Checking a proposed bound for a compass model on a square pyramid

Each site has a spin ½ with Pauli matrices X, Y, Z, and a string is a product of these. A bound on the lowest eigenvalue E₀ is claimed by adding the numbered lines. Is the proof sound, and is the claim true?
  (a) H = X₁X₂ + X₁X₄ + Y₁Y₅ + Z₂Z₃ + Y₂Y₅ + Y₃Y₄ + X₃X₅ + Z₄Z₅
    (1) X₁X₂ + Z₂Z₃ + Y₂Y₅ ≥ −1, as when one string is ±1 the rest have mean 0
    (2) X₁X₄ + Y₃Y₄ ≥ −1, as when one string is ±1 the rest have mean 0
    (3) X₃X₅ + Z₄Z₅ + Y₁Y₅ ≥ −√3, as these anticommute
    Claim: E₀ ≥ −2 − √3
  (b) H = −X₁X₂ − Z₁Z₄ + Y₁Y₅ − Z₂Z₃ + X₂X₅ − X₃X₄ + Y₃Y₅ + Z₄Z₅
    (1) −X₁X₂ − Z₁Z₄ ≥ −√2, as these anticommute
    (2) −Z₂Z₃ − X₃X₄ + Y₃Y₅ ≥ −√3, as these anticommute
    (3) X₂X₅ + Z₄Z₅ + Y₁Y₅ ≥ −√3, as these anticommute
    Claim: E₀ ≥ −√2 − 2√3
  (c) H = X₁X₂ + Z₁Z₄ + Z₁Z₅ + Z₂Z₃ + Y₂Y₅ + Y₃Y₄ + X₃X₅ + X₄X₅
    (1) Z₂Z₃ ≥ −1
    (2) Z₁Z₄ + Y₃Y₄ + X₄X₅ ≥ −√3, as these anticommute
    (3) X₁X₂ + X₃X₅ + Z₁Z₅ + Y₂Y₅ ≥ −2, as these anticommute
    Claim: E₀ ≥ −3 − √3

Proved bounds are rounded outwards (lower ones down, upper ones up). Percentages come from the rounded numbers as printed.

(a) Line by line:
(1) (X₁X₂ + Z₂Z₃ + Y₂Y₅)² = 3, so the minimum is −√3, not −1. It is reached where no one string is ±1.
(2) (X₁X₄ + Y₃Y₄)² = 2, so the minimum is −√2, not −1. It is reached where no one string is ±1.
(3) (X₃X₅ + Z₄Z₅ + Y₁Y₅)² = 3, so the minimum is −√3.
The left sides add up to H. With lines (1) and (2) corrected, the argument proves only E₀ ≥ −√3 − √2 − √3 = −√2 − 2√3 ≥ −4.8784, against the claimed −2 − √3 ≈ −3.7321.

For an upper bound, start from the uniform mixture with X₁X₂ = X₁X₄ = X₃X₅ = −1. With c = cos θ and s = sin θ, U = exp(iθG/2) has U†PU = cP + i·sPG if P anticommutes with G. Apply U in turn for
  G = Z₃Y₄X₅, c₁ = 15/17, s₁ = −8/17
  G = X₁Z₂Y₅, c₂ = 15/17, s₂ = −8/17
  G = X₁Y₂Z₃, c₃ = 12/13, s₃ = 5/13
  G = X₁Y₄Z₅, c₄ = 12/13, s₄ = 5/13
Only products of the fixed strings have nonzero means in the starting state, so ⟨X₁X₂⟩ = −c₂c₃ = −180/221, ⟨X₁X₄⟩ = −c₁c₄ = −180/221, ⟨Y₁Y₅⟩ = 0, ⟨Z₂Z₃⟩ = −c₂s₃ = −75/221, ⟨Y₂Y₅⟩ = s₂c₄ = −96/221, ⟨Y₃Y₄⟩ = s₁c₃ = −96/221, ⟨X₃X₅⟩ = −c₁c₂c₃c₄ + s₁s₂s₃s₄ = −30800/48841, ⟨Z₄Z₅⟩ = −c₁s₄ = −75/221. This gives ⟨H⟩ = −180/221 − 180/221 − 75/221 − 96/221 − 96/221 − 30800/48841 − 75/221 ≤ −3.8070. That is below the claimed bound, so the claim is false.

Hence −4.8784 ≤ E₀ ≤ −3.8070, a gap of 28% of the trial energy's depth below the spectrum's mean (at 0). Numerically (uncertified) E₀ ≈ −4.1871, so the lower bound has 65% of the slack.

(b) Line by line:
(1) (−X₁X₂ − Z₁Z₄)² = 2, so the minimum is −√2.
(2) (−Z₂Z₃ − X₃X₄ + Y₃Y₅)² = 3, so the minimum is −√3.
(3) (X₂X₅ + Z₄Z₅ + Y₁Y₅)² = 3, so the minimum is −√3.
The left sides add up to H. So the proof is sound, and E₀ ≥ −√2 − 2√3 ≥ −4.8784.

For an upper bound, start from the uniform mixture with X₁X₂ = X₃X₄ = 1, X₂X₅ = −1. Apply U in turn for
  G = Z₃X₄Y₅, c₁ = 15/17, s₁ = 8/17
  G = Y₁X₂Z₄, c₂ = 15/17, s₂ = 8/17
  G = Z₁X₂Y₅, c₃ = 4/5, s₃ = 3/5
  G = Z₂Y₃X₄, c₄ = 24/25, s₄ = 7/25
Then ⟨X₁X₂⟩ = c₂c₃c₄ = 288/425, ⟨Z₁Z₄⟩ = s₂c₄ = 192/425, ⟨Y₁Y₅⟩ = −c₂s₃ = −9/17, ⟨Z₂Z₃⟩ = c₁c₂s₄ = 63/289, ⟨X₂X₅⟩ = −c₁c₃c₄ = −288/425, ⟨X₃X₄⟩ = c₁c₂c₄ = 216/289, ⟨Y₃Y₅⟩ = −s₁ = −8/17, ⟨Z₄Z₅⟩ = −c₁s₂s₃c₄ = −1728/7225. This gives ⟨H⟩ = −288/425 − 192/425 − 9/17 − 63/289 − 288/425 − 216/289 − 8/17 − 1728/7225 ≤ −4.0116.

Hence −4.8784 ≤ E₀ ≤ −4.0116, a gap of 22% of the trial energy's depth below the spectrum's mean (at 0). Numerically E₀ ≈ −4.3113, so the lower bound has 65% of the slack.

(c) Line by line:
(1) (Z₂Z₃)² = 1, so the minimum is −1.
(2) (Z₁Z₄ + Y₃Y₄ + X₄X₅)² = 3, so the minimum is −√3.
(3) X₁X₂ and X₃X₅ commute, and leave the cross term 2(X₁X₂)(X₃X₅) = 2X₁X₂X₃X₅. The square is 4 + 2X₁X₂X₃X₅, so the minimum is −√6, not −2.
The left sides add up to H. With line (3) corrected, the argument proves only E₀ ≥ −1 − √3 − √6 ≥ −5.1816, against the claimed −3 − √3 ≈ −4.7321.

For an upper bound, take these blocks side by side (unnormalized, with Z = 1 on ↑):
  2|↑↑↑⟩ − 4|↑↑↓⟩ + |↑↓↑⟩ − |↓↓↑⟩ + |↓↓↓⟩ on sites 1, 2 and 5, with ⟨Z₁⟩ = 19/23, ⟨Z₂⟩ = 17/23, ⟨X₅⟩ = −18/23, ⟨X₁X₂⟩ = −12/23, ⟨Z₁Z₅⟩ = −11/23, ⟨Y₂Y₅⟩ = −8/23
  |↑↑⟩ + |↑↓⟩ + |↓↑⟩ + 3|↓↓⟩ on sites 3 and 4, with ⟨X₃⟩ = ⟨X₄⟩ = 2/3, ⟨Z₃⟩ = ⟨Z₄⟩ = −2/3, ⟨Y₃Y₄⟩ = −1/3
A term's mean is the product of its parts' means in the blocks. This gives ⟨H⟩ = −12/23 + (19/23)·(−2/3) − 11/23 + (17/23)·(−2/3) − 8/23 − 1/3 + (2/3)·(−18/23) + (2/3)·(−18/23) = −260/69 ≤ −3.7681. That does not contradict the claim.

On any set of mutually anticommuting strings P, Σ⟨P⟩² ≤ 1, because the operator Σ⟨P⟩P has the mean Σ⟨P⟩² and squares to that same number. These inequalities can be added with weights. The weighted sets
  1 × {Z₂Z₃, Y₃Y₄, X₃X₅}
  2 × {Z₁Z₄, Y₃Y₄, X₄X₅}
  2 × {X₁X₂, Z₁Z₅, Y₂Y₅}
  1 × {Z₂Z₃, Y₂Y₅, X₃X₅}
add up to 2⟨X₁X₂⟩² + 2⟨Z₁Z₄⟩² + 2⟨Z₁Z₅⟩² + 2⟨Z₂Z₃⟩² + 3⟨Y₂Y₅⟩² + 3⟨Y₃Y₄⟩² + 2⟨X₃X₅⟩² + 2⟨X₄X₅⟩² ≤ 6. By Cauchy–Schwarz, with each squared coupling divided by its coefficient in that sum,
  ⟨H⟩² ≤ 6·(1/2 + 1/2 + 1/2 + 1/2 + 1/3 + 1/3 + 1/2 + 1/2) = 22,
so E₀ ≥ −√22 ≥ −4.6905. The claim is true, though its proof was not sound.

Hence −4.6905 ≤ E₀ ≤ −3.7681, a gap of 24% of the trial energy's depth below the spectrum's mean (at 0). Numerically E₀ ≈ −4.3020, so the upper bound has 58% of the slack.